A moment bootstrap for the spinless t–V model on the square lattice at n = 1/2

Spinless fermions move on an infinite two-dimensional lattice. The bond vectors, in the lattice basis, are (1,0), (0,1). Each site has four bonds.

  H = Σ_bonds [−t T_ij + V q_i q_j],

with T_ij = c†_i c_j + h.c. and q_i = n_i − ½. Here t = 1 and V = 6. There are n = 1/2 fermions per site, and e is the ground-state energy per site. Which families of operators raise the lower bound on e most?

Bounds on e are rounded outwards (lower ones down, upper ones up), and a tiny safety margin can shift even round values. Gaps and percentages come from the rounded bounds.

For any operators O_a, the matrix ⟨O_a† O_b⟩ is positive semidefinite. The expectation values (moments) of a ground state averaged over the symmetries of H, particle–hole included, obey this. So the least energy of all symmetric moments that do, and that have the given density, is a lower bound, which a sum of squares certifies. Sites are named by position, so 10 is the site at (1,0). The equation of motion
  [c(11), H] = −[c(01) + c(10) + c(12) + c(21)] + 6 [q(01) + q(10) + q(12) + q(21)] c(11)
suggests which O to try.

Positive density matrices on single bonds, kept throughout, give e ≥ −5.00001. At that optimum the amplitudes g = ⟨c†_i c_j⟩ around a site have Σg² = 4 × 0.500² ≈ 1.000, above Pauli's limit ⟨n⟩(1 − ⟨n⟩) = 0.500 × 0.500 ≈ 0.250. Operators are taken from windows: those of radius 0 to 4, counted in bonds, around the sites 00 01 10 hold 3, 10, 21, 36 and 55 sites. Taking as O every c_i and c†_i in the largest window gives −3.82935. With windows of radius 0, 1, 2, 3 and 4 this bound is −4.41422, −3.89259, −3.85356, −3.83778 and −3.82935.

Upper bounds come from trial states. Uncorrelated sites, filled at random, have energy 0. A Hartree–Fock state in a doubled cell (densities that differ by up to 0.98 on equivalent sites) gives e ≤ −3.10890. Separate strips holding 9/10 of the bonds, in matrix-product states of bond dimension 50, give e ≤ −2.81307. A gap is the distance from a lower bound to −3.10890, relative to the energy 3.10890 gained over the uncorrelated sites.

Each round now tries every remaining family and keeps the best. One-site operators fill the window of radius 4, and the others that of radius 3, which has 56 bonds. Here a pair i, j is a bond; l is two bonds from i. Adjoints are included. The 7-site ρ is the density matrix of the sites 00 01 02 10 11 12 21. A ground state also has ⟨[H, O]⟩ = 0, which is tried for number-conserving O of low degree whose equation needs no new moments. Each entry is the rise of the rounded lower bound, in percent of the distance 0.72045 from −3.82935 to the upper bound, and 0 stands for anything under 0.05.
family | new moments at first | round 1 | round 2
{n_i, c†_i c_j} | 128 | 83.3 | 0.8
c_i c_j | 49 | 0 | 0
q_i c_j | 116 | 97.2 | 0.7
q_i q_j | 49 | 0 | 0
c†_i c_l | 253 | 0 | 0
c_i c_l | 128 | 0 | 0
q_i c_l | 274 | 0 | 0.7
7-site ρ | 309 | 98.8 | kept
⟨[H, O]⟩ = 0 | 0 | no equations | 0
Once 7-site ρ is in, the gain from q_i c_l grows from 0% to 0.7%. Most of what q_i c_j offered in round 1 is also supplied by 7-site ρ. Most of what {n_i, c†_i c_j} offered in round 1 is also supplied by 7-site ρ.

In the ladder each row adds to those above it. The last columns are some uncertified means at one optimum. Sums and limits use their unrounded values.
added | moments | largest matrix | seconds for this solve alone | lower bound | gap | T_ij | q_i q_j | Σg² | Pauli's limit
bonds only | 2 | 2 | <0.1 | −5.00001 | 61% | 1.000 | −0.250 | 1.000 | 0.250
c_i | 16 | 55 | <0.1 | −3.82935 | 23% | 0.415 | −0.250 | 0.172 | 0.250
7-site ρ | 325 | 55 | 0.2 | −3.11754 | 0.28% | 0.123 | −0.239 | 0.015 | 0.250
{n_i, c†_i c_j} | 441 | 168 | 0.8 | −3.11193 | 0.097% | 0.112 | −0.241 | 0.013 | 0.250

From the bound −3.11193 after round 2, leaving out 7-site ρ costs 0.11758; {n_i, c†_i c_j} costs 0.00561; c_i costs next to nothing.

The gap 0.00303 of the best bound splits among the terms of H by the difference of their uncertified means:
term | coefficient per site | mean in the bound | in the best trial state | part of the gap
T_ij | −2 | 0.11235 | 0.10669 | 0.0113
q_i q_j | 12 | −0.24060 | −0.24129 | −0.0083

Result: −3.11193 ≤ e ≤ −3.10890, a gap of 0.097%.